Choosing N-representability conditions beyond P, Q and G: 8 electrons in 8 orbitals of the singlet [CH]C#N with its C1–C2 bond stretched to 1.45 Å

The singlet C₂HN (SMILES [CH]C#N, with its heavy atoms numbered from the left), with its C1–C2 bond stretched from 1.27 to 1.45 Å. It lies along z. Bond lengths in Å: C2–N 1.20. We keep 8 electrons in 8 atom-centred combinations of RHF/6-31G* orbitals, and freeze the other 12. They are 1 = sp(C1→C2), 2 = sp(C2→C1), 3 = px(C2), 4 = px(N), 5 = py(C2), 6 = py(N), 7 = px(C1), 8 = py(C1).

H = Σ h_pq E_pq + ½ Σ (pq|rs)(E_pq E_rs − δ_qr E_ps), where E_pq = a_p†a_q + b_p†b_q, and a and b annihilate up and down electrons. Our bounds are for this finite model, defined by these rounded integrals, with h_pq = h_qp, (pq|rs) = (qp|rs) = (rs|pq) and all others zero. Repulsion integrals under 2 were replaced by their mean field. All energies are in millihartree.
h11 = −3356, h22 = −3609, h33 = −3265, h44 = −2800, h55 = −3252, h66 = −2797, h77 = −2810, h88 = −2847, h12 = −501, h34 = −136, h37 = −93, h47 = −1, h56 = −134, h58 = −83, h68 = 20
(11|11) = 848, (11|22) = 543, (11|33) = 398, (11|44) = 227, (11|55) = 395, (11|66) = 225, (11|77) = 603, (11|88) = 627, (22|22) = 857, (22|33) = 641, (22|44) = 323, (22|55) = 635, (22|66) = 321, (22|77) = 390, (22|88) = 395, (33|33) = 647, (33|44) = 376, (33|55) = 574, (33|66) = 365, (33|77) = 315, (33|88) = 309, (44|44) = 729, (44|55) = 366, (44|66) = 665, (44|77) = 194, (44|88) = 192, (55|55) = 636, (55|66) = 375, (55|77) = 306, (55|88) = 314, (66|66) = 753, (66|77) = 191, (66|88) = 190, (77|77) = 582, (77|88) = 541, (88|88) = 626
(12|12) = 13, (13|13) = 3, (15|15) = 3, (17|17) = 78, (18|18) = 82, (23|23) = 84, (24|24) = 3, (25|25) = 83, (26|26) = 2, (27|27) = 4, (28|28) = 3, (34|34) = 7, (35|35) = 34, (37|37) = 5, (46|46) = 38, (56|56) = 7, (58|58) = 4, (78|78) = 31
(11|34) = −13, (11|37) = 5, (11|47) = 9, (11|56) = −10, (11|68) = 3, (22|34) = −22, (22|37) = 2, (22|56) = −21, (22|58) = −3, (33|12) = −10, (33|34) = −6, (33|37) = −9, (33|47) = −2, (33|56) = −7, (33|58) = −8, (44|12) = −6, (44|34) = −7, (44|37) = −12, (44|47) = 11, (44|56) = −11, (44|58) = −6, (55|12) = −10, (55|34) = −6, (55|37) = −8, (55|56) = −7, (55|58) = −9, (66|12) = −6, (66|34) = −8, (66|37) = −11, (66|47) = 10, (66|56) = −13, (66|58) = −6, (77|12) = −8, (77|34) = −9, (77|37) = −2, (77|47) = 8, (77|56) = −6, (77|58) = −7, (77|68) = 2, (88|12) = −10, (88|34) = −8, (88|37) = −3, (88|47) = 8, (88|56) = −6, (88|58) = −8, (88|68) = 3
(12|37) = 5, (12|58) = 5, (13|17) = 7, (13|23) = 3, (13|27) = 2, (14|17) = 2, (15|18) = 7, (15|25) = 4, (15|28) = 2, (17|23) = 23, (17|24) = −4, (17|27) = 5, (18|25) = 23, (18|26) = −3, (18|28) = 3, (23|24) = −13, (23|27) = 9, (24|27) = −2, (25|26) = −11, (25|28) = 5, (34|56) = 4, (35|46) = 5, (35|78) = 3, (37|58) = 3

How cheaply can we bound the energy E of the lowest singlet to within 4? The variational 2-RDM (two-electron reduced density matrix) lower bound, or bootstrap, is a semidefinite program. Its unknowns are the one- and two-body moments (expectation values), and it minimizes ⟨H⟩ under conditions that the true state meets. The moments that it finds, the minimizer, need not be those of any state. They can be taken real, and averaged over spin rotations and the changes of orbitals' signs that leave H unchanged. We start with the sum rules ⟨N⟩ = 8, ⟨E_pq N⟩ = 8⟨E_pq⟩ and ⟨S²⟩ = 0, and with ⟨O†O⟩ ≥ 0 for every O that removes two electrons (the P condition), adds two (Q) or moves one (G). At each step we try further conditions, going on to larger ones, up to a limit, if none gains much. We shortlist them by their results, and from that list keep the cheapest that meets the target, or else the cheapest that gains at least nine tenths as much as the best.

For orbital 1, say, α1 = a1†a1, β1 = b1†b1, α1′ = 1 − α1, n1 = E11, q1 = n1 − 1, S1 is its spin, and s1 projects on single occupation. A configuration lists the number of electrons in each orbital. The upper bound comes from a trial state, here the lowest singlet eigenvector, at −15559.94. Its main configurations, with their weights rounded down, are 11111120 11.7%, 11021120 4.9%, 02111120 4.5%, 20111120 4.2%, 11022020 3.4%, 11112020 3.0%. Numbers are computed in floating point unless they are called proved. Proved bounds are rounded outwards. Unproved energies and gains can be off by 1 in their last digit, as we round them so that they add up. Working uses the printed numbers, an expectation value given without working uses the unrounded moments, and a 0 may be a small number rounded.

Step 1. P, Q and G give −15601.49, which leaves a gap of 41.55. We show a few of the moments, rounded, in units of 10⁻³. We mostly pick ones that differ a lot from the trial state's, or that a test below depends on.
moment | meaning | trial state | minimizer
q7 | excess electrons in px(C1) | 429 | 114
s8 | py(C1) singly occupied | 206 | 566
q4q7 | excess electrons in px(N) times excess electrons in px(C1) | 135 | 13
S3·S7 | spin correlation of px(C2) and px(C1) | −105 | −189
E73 | an electron from px(C2) to px(C1) | 487 | 528
E85 | an electron from py(C2) to py(C1) | 427 | 495
E21E73 | electrons from sp(C1→C2) to sp(C2→C1) and from px(C2) to px(C1) | 540 | 612
Against the trial state, the minimizer changes the terms of H that move no electrons by −84.8. Among the others, it saves most on moving an electron from py(C2) to py(C1) (−17.5), then an electron from px(C2) to px(C1) (−10.5), then an electron from py(N) to py(C1) (−7.4).

Erdahl's T1 condition is ⟨O†O + OO†⟩ ≥ 0 for any sum O of products of three annihilators. The three-body terms cancel. T2 is like T1, but for products of a creator followed by two annihilators. The negative eigenvalues of the whole T1 matrix, over spin orbitals, add up to −1614 in those units, with most weight on products of the orbitals 347 (8%), 568 (8%), 457 (4%) and 368 (3%). Those of T2 add up to −5417, led by 8†34 (2%), 7†56 (2%), 5†37 (2%) and 3†58 (1%).

To find the numbered tests, we scan thousands of simple inequalities at the minimizer, and pick a few that it breaks, favouring short ones with a large estimated gain. For contrast, we sometimes add one that it meets.

(1) This tests the amplitude for moving two electrons from sp(C1→C2) and px(C2) to sp(C2→C1) and px(C1) with the T2 operators u = a2†a3a4, v = a1†a4a7 and w = b2†b3a4, writing (u,v) for ⟨u†v + vu†⟩.
(u,u) = ⟨α2′α3α4 + α2α3′α4′⟩ = ⟨α2 − α2α3 − α2α4 + α3α4⟩ = 509 − 250 − 286 + 100 = 73
(v,v) = ⟨α1′α4α7 + α1α4′α7′⟩ = ⟨α1 − α1α4 − α1α7 + α4α7⟩ = 491 − 273 − 275 + 300 = 243
(w,w) = ⟨β2′β3α4 + β2β3′α4′⟩ = ⟨β2 − β2β3 − β2α4 + β3α4⟩ = 509 − 250 − 283 + 328 = 304
(u,v) = ⟨a2†a7†a3a1⟩ = 144
(u,w) = ⟨a2†b3†b2a3⟩ = −23
(v,w) = ⟨−a7†b2†b3a1⟩ = −17
For O = 14u − 8v + w, (O,O) = 196(73) + 64(243) + 304 − 224(144) + 28(−23) − 16(−17) = −2464, which is impossible. The trial state gives 1480. Mixing in 2464/3944 ≈ 62% of the trial state would repair it, so alone it can close at most that much of the gap.

(2) X = α3 + α4 + α7 − 1 takes integer values, so X(X − 1) ≥ 0.
⟨½X(X − 1)⟩ = ⟨1 − α3 − α4 − α7 + α3α4 + α3α7 + α4α7⟩ = 1000 − 487 − 557 − 557 + 100 + 171 + 300 = −30, which is impossible. The trial state gives 2.

T2′ extends T2 by letting each of its two squares add its own single annihilators, on any of the same orbitals, to O. Braces limit O to some orbitals. Three sets in braces give the orbitals for each of O's three factors. Doublet or quartet limits O to that spin. We can ask that a few orbitals have a positive reduced density matrix, with only the electron numbers and spins that the other orbitals can complete. Its higher moments are new unknowns, shared with any other condition on those orbitals.
A condition's cost is its number of Lagrange multipliers: one for an equation or inequality, and r(r + 1)/2 for each spin block with r rows, which makes 6304 for P, Q and G. Its least eigenvalue is that of its matrix at the current minimizer, in the moments' units, with a row for each distinct product of operators. Its gain is the rise in the bound when we add it and solve again. A density matrix has a row for each allowed state. Higher moments are chosen to make the least eigenvalue as large as possible, even where kept conditions share them.
To search for good orbitals for a type of condition, we estimate the gains of many choices, solve with up to three of the most promising, and list the best. Other candidates may just take the orbitals of a numbered test. In all we solve with 13 conditions, and list 8.
condition | cost | least eigenvalue | gain
(1) alone | 1 | – | 1.77
(2) alone | 1 | – | 5.00
(2) for every choice of orbitals | 56 | – | 5.53
density matrix of {1,2,5} | 105 | −0.40 | 1.42
T1 on {3,4,6,7} | 220 | −29 | 5.31
T2′ on {1,2,5} | 606 | −4.2 | 0.85
quartet T1 on {1,3,4,5,6,7,8} | 630 | −33 | 13.32
quartet T2 on {3,4,5,6,7,8}†{5,7,8}{6,7,8} | 666 | −31 | 6.05
We keep quartet T1 on {1,3,4,5,6,7,8}, and the gap falls to 28.23.

Step 2. The unit is now 10⁻⁴.
moment | meaning | trial state | minimizer
s8 | py(C1) singly occupied | 2059 | 3265
S1·S2 | spin correlation of sp(C1→C2) and sp(C2→C1) | −4187 | −4256
S1·S8 | spin correlation of sp(C1→C2) and py(C1) | 47 | 311
S4·S8 | spin correlation of px(N) and py(C1) | −80 | −482
E73 | an electron from px(C2) to px(C1) | 4867 | 5080

The negative eigenvalues of T1 add up to −6303, led by 788 (4%), 278 (3%), 678 (2%) and 567 (2%). Those of T2 add up to −29149, led by 8†56 (2%), 8†34 (1%), 1†12 (1%) and 2†12 (1%).

(3) This tests the spins and occupations of sp(C1→C2), sp(C2→C1) and py(C1) with the T2 operators u = b1†a1a2, v = b7†a2a7 and w = b8†a2a8.
(u,u) = ⟨α1β1′α2 + α1′β1α2′⟩ = ⟨β1 − α1β1 + α1α2 − β1α2⟩ = 4911 − 2064 + 7 − 2845 = 9
(v,v) = ⟨α2α7β7′ + α2′α7′β7⟩ = ⟨β7 + α2α7 − α2β7 − α7β7⟩ = 6840 + 3480 − 3650 − 5148 = 1522
(w,w) = ⟨α2α8β8′ + α2′α8′β8⟩ = ⟨β8 + α2α8 − α2β8 − α8β8⟩ = 2844 + 1431 − 1628 − 1212 = 1435
(u,v) = ⟨a1†b7†b1a7⟩ = −171
(u,w) = ⟨a1†b8†b1a8⟩ = −208
(v,w) = ⟨−a7†b8†b7a8⟩ = −162
For O = 10u + v + w, (O,O) = 100(9) + 1522 + 1435 + 20(−171) + 20(−208) + 2(−162) = −4047, which is impossible. The trial state gives 2007. So alone it can close at most 4047/6054 ≈ 67% of the gap.

(4) W = 8 S1·S2 + 3 S1·S5 vanishes unless sp(C1→C2) has an unpaired electron. If only orbital 2 has one too, W ≥ −6, and if only 5 has, W ≥ −9/4. If both have, W is 11/4 in the quartet and −25/4 or ¾ in the doublets. So W ≥ −(25/4) s1.
⟨(25/4) s1 + 8 S1·S2 + 3 S1·S5⟩ = (25/4)(5694) + 8(−4256) + 3(−356) = 471.5, so it holds. The trial state gives 1110.

Occupation probabilities are only the diagonal of a density matrix: each pattern of up and down electrons on the orbitals gets a nonnegative probability.
We solve with 33 conditions, and list 12. From a long list like this one we also drop some at random, but never the best of all.
condition | cost | least eigenvalue | gain
(3) alone | 1 | – | 1.46
(3) with any coefficients | 6 | −44 | 1.49
occupation probabilities of {1,2,3,5} | 136 | −0.04 | 0.01
T2′ on {1,2,3} | 606 | −35 | 0.91
quartet T2 on {3,4,5,6,7,8}†{5,7,8}{6,7,8} | 666 | −122 | 0.29
T1 on {1,2}{2,3,6}{2,3,4,5} | 735 | −52 | 1.98
T1 on {1,2,3,5,8} | 875 | −52 | 2.05
density matrix of {1,2,3,5} | 945 | −1.1 | 4.23
quartet T2 on {1,2,5,6,7,8}†{1,2}{2,5,6,7,8} | 1485 | −73 | 3.72
T2 on {3,4,7}†{3,4,7}{5,6,8} | 1863 | −116 | 0.83
T1 on {1,2,3,5,6,7,8} | 6958 | −113 | 6.20
T2′ on {1,2,5,6,8} | 10455 | −138 | 4.49
The last addition has cut the gain of quartet T2 on {3,4,5,6,7,8}†{5,7,8}{6,7,8} from 6.05 to 0.29. We keep T1 on {1,2,3,5,6,7,8}, and the gap falls to 22.03.

Step 3. The unit is now 10⁻³.
moment | meaning | trial state | minimizer
s8 | py(C1) singly occupied | 206 | 353
S1·S2 | spin correlation of sp(C1→C2) and sp(C2→C1) | −419 | −422
S1·S7 | spin correlation of sp(C1→C2) and px(C1) | 6 | 23
S4·S8 | spin correlation of px(N) and py(C1) | −8 | −57
E85 | an electron from py(C2) to py(C1) | 427 | 453

The negative eigenvalues of T1 add up to −346, led by 788 (5%), 347 (4%), 345 (4%) and 356 (3%). Those of T2 add up to −1739, led by 8†34 (2%), 7†34 (1%), 4†34 (1%) and 4†78 (1%).

(5) This tests the spins and occupations of sp(C1→C2), sp(C2→C1) and px(C1) with the T2 operators u = b1†a1a2, v = b7†a2a7, w = b8†a2a8 and x = b4†a2a4.
(u,u) = ⟨α1β1′α2 + α1′β1α2′⟩ = ⟨β1 − α1β1 + α1α2 − β1α2⟩ = 491 − 208 + 0 − 282 = 1
(v,v) = ⟨α2α7β7′ + α2′α7′β7⟩ = ⟨β7 + α2α7 − α2β7 − α7β7⟩ = 666 + 336 − 353 − 478 = 171
(w,w) = ⟨α2α8β8′ + α2′α8′β8⟩ = ⟨β8 + α2α8 − α2β8 − α8β8⟩ = 301 + 152 − 167 − 124 = 162
(x,x) = ⟨α2α4β4′ + α2′α4′β4⟩ = ⟨β4 + α2α4 − α2β4 − α4β4⟩ = 606 + 305 − 310 − 315 = 286
(u,v) = ⟨a1†b7†b1a7⟩ = −15
(u,w) = ⟨a1†b8†b1a8⟩ = −13
(u,x) = ⟨a1†b4†b1a4⟩ = −7
(v,w) = ⟨−a7†b8†b7a8⟩ = −25
(v,x) = ⟨−a4†b7†b4a7⟩ = −34
(w,x) = ⟨−a4†b8†b4a8⟩ = −38
For O = 20u + 2v + 2w + x, (O,O) = 400(1) + 4(171) + 4(162) + 286 + 80(−15) + 80(−13) + 40(−7) + 8(−25) + 4(−34) + 4(−38) = −990, which is impossible. The trial state gives 646.

We solve with 13 conditions, and list 10.
condition | cost | least eigenvalue | gain
(5) with any coefficients | 10 | −2.3 | 0.55
occupation probabilities of {1,2,3,4} | 136 | 0 | 0.00
T2 on {1,4,7,8}†{2}{1,4,7,8} | 664 | −2.5 | 0.61
quartet T1 | 1596 | −2.5 | 0.69
density matrices of {1,2,3,4} and {1,2,7,8} | 1890 | −0.15 | 2.37
quartet T2 on {3,4,5,7,8}†{3,5,6,7,8}{4,5,6,7,8} | 2850 | −11 | 1.83
T1 on {1,3,4,5,6,7,8} | 6958 | −18 | 2.99
T2′ on {1,2,5,6,8} | 10455 | −3.9 | 0.69
all of T1 | 15792 | −18 | 5.93
T2 on {3,4,5,6,7,8}†{3,4,5,6,7}{3,5,6,7,8} | 25005 | −23 | 5.46
We keep all of T1, and the gap falls to 16.10.

Step 4. The unit is now 10⁻⁴.
moment | meaning | trial state | minimizer
s8 | py(C1) singly occupied | 2059 | 3677
S1·S7 | spin correlation of sp(C1→C2) and px(C1) | 64 | 184
S1·S8 | spin correlation of sp(C1→C2) and py(C1) | 47 | 181
S7·S8 | spin correlation of px(C1) and py(C1) | 94 | −617
E85 | an electron from py(C2) to py(C1) | 4274 | 4561
Against the trial state, the minimizer changes the terms of H that move no electrons by −36.4. Among the others, it saves most on moving an electron from py(C2) to py(C1) (−7.4), then an electron from px(C2) to px(C1) (−4.3), then an electron from py(N) to py(C1) (−2.7).

The negative eigenvalues of T2 add up to −3811, led by 1†12 (3%), 2†12 (2%), 4†34 (2%) and 6†56 (1%).

(6) This tests the spins and occupations of sp(C1→C2), sp(C2→C1) and px(C1) with the T2 operators u = b1†a1a2, v = b7†a2a7, w = b8†a2a8 and x = b6†a2a6.
(u,u) = ⟨α1β1′α2 + α1′β1α2′⟩ = ⟨β1 − α1β1 + α1α2 − β1α2⟩ = 12
(v,v) = ⟨α2α7β7′ + α2′α7′β7⟩ = ⟨β7 + α2α7 − α2β7 − α7β7⟩ = 1839
(w,w) = ⟨α2α8β8′ + α2′α8′β8⟩ = ⟨β8 + α2α8 − α2β8 − α8β8⟩ = 1711
(x,x) = ⟨α2α6β6′ + α2′α6′β6⟩ = ⟨β6 + α2α6 − α2β6 − α6β6⟩ = 3064
(u,v) = ⟨a1†b7†b1a7⟩ = −123
(u,w) = ⟨a1†b8†b1a8⟩ = −121
(u,x) = ⟨a1†b6†b1a6⟩ = −66
(v,w) = ⟨−a7†b8†b7a8⟩ = −411
(v,x) = ⟨−a6†b7†b6a7⟩ = −368
(w,x) = ⟨−a6†b8†b6a8⟩ = −339
For O = 20u + 2v + 2w + x, (O,O) = 400(12) + 4(1839) + 4(1711) + 3064 + 80(−123) + 80(−121) + 40(−66) + 8(−411) + 4(−368) + 4(−339) = −6212, which is impossible. The trial state gives 6241.

We solve with 6 conditions, and list 5.
condition | cost | least eigenvalue | gain
(6) with any coefficients | 10 | −15 | 0.41
T2 on {1,6,7,8}†{2}{1,6,7,8} | 664 | −15 | 0.41
density matrix of {1,2,7,8} | 945 | −0.51 | 0.72
quartet T2 | 25200 | −40 | 1.79
T2′ on {3,4,5,6,7,8} | 30201 | −171 | 5.46
We keep T2′ on {3,4,5,6,7,8}, and the gap falls to 10.64.

Step 5.
moment | meaning | trial state | minimizer
s8 | py(C1) singly occupied | 2059 | 2852
S1·S3 | spin correlation of sp(C1→C2) and px(C2) | −150 | −280
S1·S5 | spin correlation of sp(C1→C2) and py(C2) | −146 | −285
S7·S8 | spin correlation of px(C1) and py(C1) | 94 | −138
E85 | an electron from py(C2) to py(C1) | 4274 | 4424

The whole T1 matrix has hardly any negative part. The negative eigenvalues of T2 add up to −1162, led by 1†12 (9%), 2†12 (8%), 2†56 (2%) and 2†34 (2%).

(7) This tests the spins and occupations of sp(C1→C2), sp(C2→C1) and py(C2) with the T2 operators u = b1†a1a2, v = b3†a2a3, w = b5†a2a5 and x = b8†a2a8.
(u,u) = ⟨α1β1′α2 + α1′β1α2′⟩ = ⟨β1 − α1β1 + α1α2 − β1α2⟩ = 13
(v,v) = ⟨α2α3β3′ + α2′α3′β3⟩ = ⟨β3 + α2α3 − α2β3 − α3β3⟩ = 3139
(w,w) = ⟨α2α5β5′ + α2′α5′β5⟩ = ⟨β5 + α2α5 − α2β5 − α5β5⟩ = 3168
(x,x) = ⟨α2α8β8′ + α2′α8′β8⟩ = ⟨β8 + α2α8 − α2β8 − α8β8⟩ = 1314
(u,v) = ⟨a1†b3†b1a3⟩ = 186
(u,w) = ⟨a1†b5†b1a5⟩ = 190
(u,x) = ⟨a1†b8†b1a8⟩ = −109
(v,w) = ⟨−a3†b5†b3a5⟩ = 169
(v,x) = ⟨−a3†b8†b3a8⟩ = −19
(w,x) = ⟨−a5†b8†b5a8⟩ = −612
For O = 20u − v − w + x, (O,O) = 400(13) + 3139 + 3168 + 1314 − 40(186) − 40(190) + 40(−109) + 2(169) − 2(−19) − 2(−612) = −4979, which is impossible. The trial state gives 4066.

We solve with 5 conditions, and list 4.
condition | cost | least eigenvalue | gain
T2 on {1,3,5,8}†{2}{1,3,5,8} | 664 | −13 | 0.51
density matrix of {1,2,3,5} | 945 | −0.37 | 1.05
quartet T1 | 1596 | 0 | 0.00
T2′ on {1,2,3,4,5,6} | 30201 | −51 | 2.26
We keep T2′ on {1,2,3,4,5,6}, and the gap falls to 8.38.

In one more step we solve with 4 conditions, but the one that we would keep narrows the gap by only 8%. We stop without it.

These five additions cost 83782, and fall short of the target. Leaving out each addition in turn would lose 0.00, 0.00, 0.70, 5.76 and 2.26. For comparison, P, Q and G would leave 16.10 with all of T1 at a cost of 15792, or 3.79 with all of T2′ at a cost of 164856.

For the conditions that we kept, the Lagrange multipliers write H as a constant plus terms with nonnegative expectation values (a sum-of-squares certificate, too long to print). Rounding them and the trial state, checking in exact arithmetic and rounding the result outwards proves −15568.33 ≤ E ≤ −15559.93.
Evaluating the certificate in the trial state shows where the remaining gap is, rounded so as to add up: 0.13 in P, 0.22 in Q, 2.25 in G, 1.37 in all of T1, 3.73 in T2′ on {3,4,5,6,7,8} and 0.68 in T2′ on {1,2,3,4,5,6}. The other conditions have under 0.01 each.